Sharing the kinetic energy among the terms of the potential −10/r + √r + r^(3/2) in four dimensions

In the continuum in four dimensions, H = −∇² + V(r) (ħ = 1, mass ½), with V(r) = −10/r + √r + r^(3/2). Bound the lowest level E for ℓ = 0, ℓ = 2 and ℓ = 4 by splitting H into three one-term problems. Errors, in brackets, are relative to the kinetic energy.

Bounds are rounded outwards (lower ones down, upper ones up), and the scaled levels ε are rounded down. Errors come from the printed numbers.

Give each term a share x of T = −∇². The lowest level of a sum is at least the sum of the lowest levels, which by scaling are 100ε/x for −10/r, x^(1/5) ε for √r and x^(3/7) ε for r^(3/2). Each ε is the level for coefficients of unit size. It depends on λ, where the centrifugal term is (λ² − ¼)/r². For −1/r, ε = −1/(1 + 2λ)². Validated node counts bound ε from below in the other cases. The best shares make ⟨T⟩ equal in the pieces' own ground states. Next, λ²/r² can have its own shares y, so that a piece's kinetic part is proportional to x(−d²/dr² − 1/(4r²)) + yλ²/r², and its own λ is λ√(y/x). The best y make the pieces agree on ⟨1/r²⟩ too. Moments are uncertified, as is a piece's slack, which is its energy in the true state minus its lowest level. Errors are measured from the middle of the true level's interval.

For ℓ = 0, λ = 1, and the true level has −9.88613 < E < −9.88612, ⟨T⟩ ≈ 12.1 and ⟨1/r²⟩ ≈ 8.01. With ε = −1/9, 2.08626 and 3.49335, equal shares give −33.33 + 1.67 + 2.18, or E ≥ −29.5 (162%), and ⟨T⟩ ≈ 100, 1.00 and 2.80. Shares 0.9592, 0.0149 and 0.0259 give −11.5837 + 0.8995 + 0.7298, or E ≥ −9.955 (0.57%), with ⟨T⟩ ≈ 12.1, 12.1 and 12.1, and ⟨1/r²⟩ ≈ 8.05, 6.68 and 6.21. With both kinds of share:
term | x | y | own λ | ε | level | ⟨1/r²⟩ | share of slack
−10/r | 0.923 | 0.97486 | 1.0277 | −0.107118 | −11.6054 | 8.01 | 11%
√r | 0.025 | 0.00994 | 0.63056 | 1.90422 | 0.9106 | 8.01 | 14%
r^(3/2) | 0.052 | 0.0152 | 0.54065 | 2.77318 | 0.7811 | 8.01 | 75%
This sums to E ≥ −9.914 (0.23%), so y removes 60% of the error. The radial function exp(−½r/b) has ⟨H⟩ ≈ 0.25/b² − 3.333333/b + 1.93862√b + 8.7238b^(3/2). At b = 0.143 that is 12.22554 − 23.31002 + 0.73310 + 0.47175, so E ≤ −9.8796 (0.054%).

For ℓ = 2, λ = 3, and the true level has 2.32263 < E < 2.32264, ⟨T⟩ ≈ 5.30 and ⟨1/r²⟩ ≈ 0.481. With ε = −1/49, 2.81186 and 6.4089, equal shares give −6.122 + 2.257 + 4.002, or E ≥ 0.13 (41%), and ⟨T⟩ ≈ 18.4, 1.35 and 5.15. Shares 0.6212, 0.0608 and 0.318 give −3.2853 + 1.6061 + 3.9223, or E ≥ 2.243 (1.5%), with ⟨T⟩ ≈ 5.29, 5.28 and 5.29, and ⟨1/r²⟩ ≈ 0.504, 0.464 and 0.447. With both kinds of share:
term | x | y | own λ | ε | level | ⟨1/r²⟩
−10/r | 0.38 | 0.6708 | 3.9859 | −0.0124235 | −3.269342 | 0.481
√r | 0.081 | 0.0562 | 2.4989 | 2.6572 | 1.607390 | 0.481
r^(3/2) | 0.539 | 0.273 | 2.1351 | 5.18237 | 3.976445 | 0.481
This sums to E ≥ 2.3144 (0.16%), so y removes 90% of the error. The radial function r² exp(−½(r/b)^1.4) has ⟨H⟩ ≈ 1.298642/b² − 3.231924/b + 1.82624√b + 6.51393b^(3/2). At b = 0.496 that is 5.27869 − 6.51598 + 1.28617 + 2.27544, so E ≤ 2.3244 (0.033%).

For ℓ = 4, λ = 5, and the true level has 6.886386 < E < 6.886387, ⟨T⟩ ≈ 5.53 and ⟨1/r²⟩ ≈ 0.191. With ε = −1/121, 3.33036 and 9.1124, equal shares give −2.479 + 2.673 + 5.691, or E ≥ 5.88 (18%), and ⟨T⟩ ≈ 7.44, 1.60 and 7.32. Shares 0.386, 0.0708 and 0.5432 give −2.1411 + 1.9611 + 7.0153, or E ≥ 6.835 (0.93%), with ⟨T⟩ ≈ 5.55, 5.54 and 5.53, and ⟨1/r²⟩ ≈ 0.202, 0.191 and 0.186. With both kinds of share:
term | x | y | own λ | ε | level | ⟨1/r²⟩
−10/r | 0.17 | 0.416 | 7.8215 | −0.00361022 | −2.12366 | 0.192
√r | 0.074 | 0.0704 | 4.8769 | 3.30188 | 1.96159 | 0.192
r^(3/2) | 0.756 | 0.5136 | 4.1212 | 7.94358 | 7.04619 | 0.192
This sums to E ≥ 6.8841 (0.041%), so y removes 96% of the error. The radial function r⁴ exp(−½(r/b)^1.6) has ⟨H⟩ ≈ 2.864906/b² − 3.0482917/b + 1.850072√b + 6.5872885b^(3/2). At b = 0.72 that is 5.526439 − 4.233738 + 1.569838 + 4.024440, so E ≤ 6.88698 (0.011%).